One electron on the bare nuclei of C₃H₅F₃ (SMILES CCC(F)(F)F)

The 11 nuclei of C₃H₅F₃ are fixed by this idealized Z-matrix, in bohr and degrees:
C1
C2 C1 2.85
C3 C2 2.85 C1 112
F4 C3 2.55 C2 111 C1 180
F5 C3 2.55 C2 111 C1 −60
F6 C3 2.55 C2 111 C1 60
H7 C1 2.05 C2 110 C3 180
H8 C1 2.05 C2 111 C3 −60
H9 C1 2.05 C2 111 C3 60
H10 C2 2.05 C1 109 H7 60
H11 C2 2.05 C1 109 H7 −60
One nonrelativistic electron in ℝ³ has H = −½Δ − Σ Zᵢ/rᵢ in atomic units. We enclose the deepest levels of this ion, C₃H₅F₃⁴⁹⁺.

Bounds are rounded outwards (lower ones down, upper ones up). Percentages come from the printed numbers.

Near a nucleus Z, the other 10 attract by Φ + U₁ + U₂ + …, where the multipole Uₗ has the angular mean square (Mₗrˡ)²/(2l+1), so M₁ is the field. Its 1s level should be near e = −Z²/2 − Φ. Distances are shown rounded, but all sums use them unrounded.
F4: Φ = 6/6.97 + 6/4.45 + 6/2.55 + 2×9/4.12 + 1/8.48 + 2×1/7.57 + 2×1/4.92 ≈ 9.715, so e ≈ −50.215. The fields, 0.92 from C3, 0.53 from F5, 0.53 from F6, 0.30 from C2 and 6 more, combine to M₁ = 2.23; M₂ = 0.536 and M₃ = 0.152.
F5 and F6: Φ = 6/5.45 + 6/4.45 + 6/2.55 + 2×9/4.12 + 1/7.31 + 1/6.15 + 1/4.92 + 1/4.93 + 1/6.18 ≈ 10.034, so e ≈ −50.534. The fields at F5, 0.92 from C3, 0.53 from F4, 0.53 from F6, 0.30 from C2 and 6 more, combine to M₁ = 2.20; M₂ = 0.512 and M₃ = 0.147.

Cutting space into disjoint balls and their exterior, with Neumann conditions, lowers every level. For a nucleus alone in a ball of radius d, the slopes of hydrogen's regular s and p solutions at Zd give floors, in units of Z²: F (d = 1.1) has its first two levels above −0.501×81 and −0.142×81; C (d = 0.7) has no level under −0.522×36; H (d = 0.6) has no level under −2.557. In C3's ball the others attract by at most Σ Z/(distance − 0.7) ≈ 6/4.03 + 6/2.15 + 3×9/1.85 + 1/5.80 + 2×1/4.52 + 2×1/3.30, which rounds up to 20.1. The exterior's potential is harmonic, so it is lowest on some ball's surface. For each ball, here are that attraction, the floors under its first two levels, and the floor under the potential on its surface.
ball | others | first | second | surface
C1 | 12.4 | −31.2 | – | −21.0
C2 | 15.2 | −34.0 | – | −23.8
C3 | 20.1 | −38.9 | – | −28.7
F4 | 13.9 | −54.5 | −25.5 | −22.1
F5, F6 | 14.4 | −55.0 | −26.0 | −22.6
H10 (the worst H) | 14.5 | −17.1 | – | −16.2
So at most 3 levels lie under ρ = −38.9, set by C3's first level, and the ground energy is at least −55, against −1250 for the united atom. The balls tried give no ρ a full hartree above the 1s levels of C, so those aren't enclosed.

With that count, Temple's lower bound lies about σ²/(−38.9 − e) under the energy of a trial function with variance σ². A plain 1s has σ² ≈ M₁²/Z² + 9M₂²/2Z⁴ + 45M₃²/Z⁶. The factor 1 + Σ Uₗ(1/(lZ²) + r/((l+1)Z)), over l ≤ L, cancels those multipoles and gains about 9M₁²/4Z⁴ + 15M₂²/2Z⁶ + 525M₃²/8Z⁸.
F4: σ² ≈ 2.23²/81 + 0.536²/1458 + 0.152²/11810 ≈ 0.062, and with every remainder bounded it is at most 0.062, costing 0.062/11.3 = 0.0055. Polarizing gains 0.0017 + 4.1×10⁻⁶ + 3.5×10⁻⁸, and leaves σ² ≤ 0.00031, 2.5×10⁻⁵, 2.2×10⁻⁵ for L = 1, 2, 3.
F5 and F6: σ² ≈ 2.20²/81 + 0.512²/1458 + 0.147²/11810 ≈ 0.060, and with every remainder bounded it is at most 0.061, costing 0.061/11.6 = 0.0053. Polarizing gains 0.0017 + 3.7×10⁻⁶ + 3.3×10⁻⁸, and leaves σ² ≤ 0.00029, 2.4×10⁻⁵, 2.1×10⁻⁵ for L = 1, 2, 3.

Lehmann's method treats the 3 functions together: if (H−λ)(H−ρ) is negative on the span of m of them, m levels lie between λ and ρ. Terms between sites are bounded by Cauchy–Schwarz. This and Ritz's upper bounds take 0.3 s of interval arithmetic. The table has each level's enclosure without polarization, its widths before rounding as L grows, and the best enclosure.
level | near | L=0 | widths at L=1, 2, 3 | best | width/Φ
1 | F5/F6 | [−50.5389, −50.5336] | 2×10⁻⁵, 2×10⁻⁶, 2×10⁻⁶ | [−50.535362, −50.535360] | 2×10⁻⁵%
2 | F5/F6 | [−50.5389, −50.5336] | 2×10⁻⁵, 2×10⁻⁶, 2×10⁻⁶ | [−50.535362, −50.535360] | 2×10⁻⁵%
3 | F4 | [−50.2203, −50.2147] | 3×10⁻⁵, 2×10⁻⁶, 2×10⁻⁶ | [−50.216504, −50.216501] | 3×10⁻⁵%

F5 and F6, 4.12 apart, have an element of H − e of at most 2×10⁻⁹ between their functions. Levels 1 and 2 aren't resolved, and differ by at most 2.0×10⁻⁶. The F levels spread over at least 0.318, from F5/F6 up to F4. To more digits F4's e is in [−50.2147916, −50.2147915], so level 3 lies between 0.00170 and 0.00172 below it. The balls' −55 was 8.8% too low.